The low levels of HeH₂³⁺ as a bent triatomic

Nuclei 1–3, of charges 1, 2, 1, are fixed in the xy plane with R₁₂ = 3, R₂₃ = 4.5 and an angle of 75° at 2, which the x axis bisects. An electron in ℝ³, at distances r₁, r₂, r₃ from them, has H = −½Δ − 1/r₁ − 2/r₂ − 1/r₃ in atomic units. Which levels lie below −0.80645, and in what order?

Bounds are rounded outwards (lower ones down, upper ones up). Gaps come from the printed bounds.

The point group is Cs, and no two sites are equivalent. Its 2 symmetry sectors are named here by a function that belongs to each, about the centroid, (s) being the invariant one. The second level of (s) is called 2(s). One s orbital on each of the 3 sites spans 3×(s), and the 9 p orbitals span 6×(s) and 3×(z).

The table gives the distances Rᵢⱼ and, from their unrounded values, the potential of the other charges Zⱼ and ⟨H⟩ (rounded up) in each nucleus's own 1s orbital.
site | to 1 | to 2 | to 3 | Σ Zⱼ/Rᵢⱼ | 1s energy
1 | 0 | 3 | 4.72 | 0.879 | −1.37
2 | 3 | 0 | 4.5 | 0.556 | −2.55
3 | 4.72 | 4.5 | 0 | 0.656 | −1.15

By Birman–Schwinger, the levels below −(1.27)²/2 are as many as the eigenvalues above 1.27 of Σ ZᵢPᵢₙ/n, where Zᵢ is site i's charge and Pᵢₙ projects on its shell n of Sturmians (hydrogen orbitals with exponent 1.27) in the inner product of −½Δ + 0.80645. Past shell N, replacing 1/n by 0 can only lower that count, and by 1/(N+1) only raise it. The larger count is finite once 4/(N+1) < 1.27, from N = 3 on. Interval arithmetic gives these numbers of levels in each sector, and of states in all:
N | (s) | (z) | states | time
2 | ≥2 | ≥0 | ≥2 | 5 ms
3 | 3–9 | 0–2 | 3–11 | 8 ms
4 | 3–7 | 1 | 4–8 | 10 ms
6 | 5–6 | 1 | 6–7 | 30 ms
8 | 6 | 1 | 7 | 90 ms
So exactly 7 states, not counting spin, lie below −0.80645.

Moving the exponent from 1.27 until a count changes encloses each level E.
level | N=4 (0.1 s) | N=8 (0.4 s) | N=12 (4.5 s) | functions | last gap/(−E)
1(s) | [−2.91, −2.17] | [−2.64, −2.45] | [−2.586, −2.518] | 1092 | 3%
2(s) | [−1.51, −1.24] | [−1.418, −1.381] | [−1.409, −1.395] | 1092 | 1%
3(s) | [−1.34, −1.05] | [−1.214, −1.181] | [−1.205, −1.193] | 1092 | 1%
4(s) | [−1.11, −0.75] | [−1.002, −0.965] | [−0.992, −0.980] | 1092 | 1%
5(s) | [−1.05, −0.75] | [−0.937, −0.887] | [−0.921, −0.903] | 1092 | 2%
6(s) | [−1.01, −0.66] | [−0.888, −0.823] | [−0.873, −0.849] | 1092 | 3%
1(z) | [−1.08, −0.90] | [−1.027, −1.012] | [−1.0234, −1.0201] | 858 | 0.3%
Of 6 pairs of levels in different sectors, these columns order 2, 6 and 6. N = 12 proves 1(s) < 2(s) < 3(s) < 1(z) < 4(s) < 5(s) < 6(s). For the ground level, the first table's −2.55 is a better ceiling.

The first excitation, to 2(s), costs between 1.14 and 1.20.

With all lengths times 0.5, N = 12 gives 1(s) in [−3.158, −3.138], 2(s) in [−1.8640, −1.8541], 3(s) in [−1.6879, −1.6836], 1(z) in [−1.36061, −1.35989], 4(s) in [−1.1703, −1.1647], 5(s) in [−1.0095, −1.0030] and 6(s) in [−0.9157, −0.9130]. So these levels have the same order at both sizes.